The order of the levels of a harmonic trap with a soft Coulomb centre

In the continuum in three dimensions, H = −½∇² + V(r) (ħ = 1, unit mass), with V(r) = r²/2 + 10/√(1 + r²). A level's label starts with its number of radial nodes plus one. In what order do the lowest levels come, and how short a proof does each step have?

Bounds are rounded outwards (lower ones down, upper ones up), and each staircase's heights away from the curve that it bounds, sometimes with an extra margin. Gaps between levels come from the printed numbers.

At a fixed energy ε, the reduced radial function obeys w″ = Qw, with Q = ℓ(ℓ + 1)/r² + 2(V − ε). By Sturm's theorem its zeros count the sector's levels below ε, and raising Q can only remove zeros. So a staircase above Q can prove that one level is below ε, and a staircase below Q that the next is above. The table lists consecutive levels from a validated integration, with the running number of states, not counting spin. It then gives the uncertified kinetic energy, the gap to the next level, between the middles of their intervals and relative to the lower one's kinetic energy, a separating ε, and the fewest steps found for the two staircases, with at most 60 each and round radii.

level | E between | states | ⟨T⟩ | gap | ε | steps
1s | 7.2280 and 7.2281 | 1 | 0.390 | 81% | 7.4 | 13 + 11
1p | 7.5454 and 7.5455 | 4 | 0.708 | 71% | 7.8 | 11 + 6
1d | 8.047 and 8.048 | 9 | 1.13 | 55% | 8.4 | 9 + 6
1f | 8.6669 and 8.6670 | 16 | 1.60 | 5.7% | – | none found
2s | 8.7585 and 8.7586 | 17 | 1.20 | 37% | 9 | 16 + 20
2p | 9.199 and 9.200 | 20 | 1.64 | 10% | – | none found
1g | 9.364 and 9.365 | 29 | 2.09 | 20% | 9.5 | 21 + 14
2d | 9.787 and 9.788 | 34 | 2.11 | 16% | 10 | 25 + 17
1h | 10.117 and 10.118 | 45 | 2.59 | – | – | –

Two of these pairs of staircases are written out below. On a step of height ±k², let a be k times its length. Then y = w′/w becomes k(y + k tanh a)/(k + y tanh a) for +k², and k(y − k tan a)/(k + y tan a) for −k². w starts at zero, and the last step adds a zero if it's entered with y < −k. A wall is an infinitely high step, which starts w at zero or ends the count. Each row gives the radius where a step ends, its height (proved in interval arithmetic), a, the new y and the zeros so far. The proof itself uses unrounded a and y.

For 1g < 9.5, Q = 20/r² − 19 + r² + 20/√(1 + r²), and a staircase above Q must give at least one zero:
r | height | a | y | zeros
0.96 | wall | – | ∞ | 0
1.3 | 18.06 | 1.445 | 4.750 | 0
1.5 | 6.72 | 0.5185 | 3.195 | 0
1.65 | 3.24 | 0.2700 | 2.500 | 0
1.8 | 1.44 | 0.1800 | 1.979 | 0
1.95 | 0.13 | 0.05408 | 1.542 | 0
2.05 | −0.81 | 0.09000 | 1.265 | 0
2.2 | −1.26 | 0.1684 | 0.9014 | 0
2.35 | −1.75 | 0.1984 | 0.5588 | 0
2.7 | −2.02 | 0.4974 | −0.1755 | 0
2.85 | −1.79 | 0.2007 | −0.4599 | 0
3 | −1.45 | 0.1806 | −0.7308 | 0
3.1 | −1.16 | 0.1077 | −0.9143 | 0
3.2 | −0.84 | 0.09165 | −1.099 | 0
3.3 | −0.47 | 0.06856 | −1.288 | 0
3.5 | 0.38 | 0.1233 | −1.631 | 0
3.7 | 1.37 | 0.2341 | −2.003 | 0
3.9 | 2.5 | 0.3162 | −2.481 | 0
4.2 | 4.41 | 0.6300 | −3.843 | 0
5.1 | 11.63 | 3.069 | 3.666 | 1
∞ | wall | – | – | 1

For 2d > 9.5, Q = 6/r² − 19 + r² + 20/√(1 + r²), and a staircase below Q must give at most one zero:
r | height | a | y | zeros
0.78 | 7.24 | 2.099 | 2.773 | 0
1 | 2.14 | 0.3218 | 2.030 | 0
1.2 | −0.59 | 0.1536 | 1.356 | 0
1.35 | −1.99 | 0.2116 | 0.8730 | 0
1.5 | −2.99 | 0.2594 | 0.3652 | 0
1.7 | −3.9 | 0.3950 | −0.4252 | 0
2.75 | −4.65 | 2.264 | 1.753 | 1
3 | −3.81 | 0.4880 | 0.4857 | 1
3.2 | −3.01 | 0.3470 | −0.1286 | 1
3.4 | −2.21 | 0.2973 | −0.6001 | 1
3.6 | −1.28 | 0.2263 | −0.9802 | 1
3.8 | −0.23 | 0.09592 | −1.278 | 1
4.1 | 0.94 | 0.2909 | −1.600 | 1
∞ | 2.9 | – | k ≈ 1.703 | 1

For 2d < 10, Q = 6/r² − 20 + r² + 20/√(1 + r²), and a staircase above Q must give at least two zeros:
r | height | a | y | zeros
0.47 | wall | – | ∞ | 0
0.73 | 25.49 | 1.313 | 5.837 | 0
0.91 | 7.95 | 0.5075 | 3.635 | 0
1.05 | 2.87 | 0.2372 | 2.687 | 0
1.15 | 0.34 | 0.05831 | 2.145 | 0
1.25 | −1.01 | 0.1005 | 1.682 | 0
1.35 | −2.1 | 0.1449 | 1.257 | 0
1.45 | −2.98 | 0.1726 | 0.8486 | 0
1.55 | −3.68 | 0.1918 | 0.4384 | 0
1.65 | −4.25 | 0.2062 | 0.006947 | 0
1.8 | −4.7 | 0.3252 | −0.7232 | 0
2.6 | −5.17 | 1.819 | 3.658 | 1
2.85 | −4.51 | 0.5309 | 1.199 | 1
3 | −4 | 0.3000 | 0.4893 | 1
3.1 | −3.62 | 0.1903 | 0.1170 | 1
3.2 | −3.2 | 0.1789 | −0.2040 | 1
3.3 | −2.75 | 0.1658 | −0.4917 | 1
3.4 | −2.27 | 0.1507 | −0.7580 | 1
3.5 | −1.76 | 0.1327 | −1.012 | 1
3.6 | −1.22 | 0.1105 | −1.263 | 1
3.8 | −0.05 | 0.04472 | −1.704 | 1
4 | 1.23 | 0.2218 | −2.199 | 1
4.3 | 3.35 | 0.5491 | −3.214 | 1
5 | 9.17 | 2.120 | 8.741 | 2
∞ | wall | – | – | 2

For 1h > 10, Q = 30/r² − 20 + r² + 20/√(1 + r²), and a staircase below Q must give no zeros:
r | height | a | y | zeros
1.45 | 7.72 | 4.029 | 2.780 | 0
1.65 | 4.1 | 0.4050 | 2.329 | 0
1.8 | 2.21 | 0.2230 | 1.976 | 0
1.95 | 0.81 | 0.1350 | 1.620 | 0
2.1 | −0.19 | 0.06538 | 1.280 | 0
2.25 | −0.89 | 0.1415 | 0.9599 | 0
2.4 | −1.34 | 0.1736 | 0.6607 | 0
2.95 | −1.65 | 0.7065 | −0.3027 | 0
3.1 | −1.43 | 0.1794 | −0.5445 | 0
3.2 | −1.13 | 0.1063 | −0.6959 | 0
3.3 | −0.87 | 0.09327 | −0.8419 | 0
3.4 | −0.56 | 0.07483 | −0.9808 | 0
3.5 | −0.21 | 0.04583 | −1.111 | 0
3.7 | 0.19 | 0.08718 | −1.378 | 0
3.9 | 1.09 | 0.2088 | −1.598 | 0
4.3 | 2.14 | 0.5851 | −1.947 | 0
∞ | 4.64 | – | k ≈ 2.154 | 0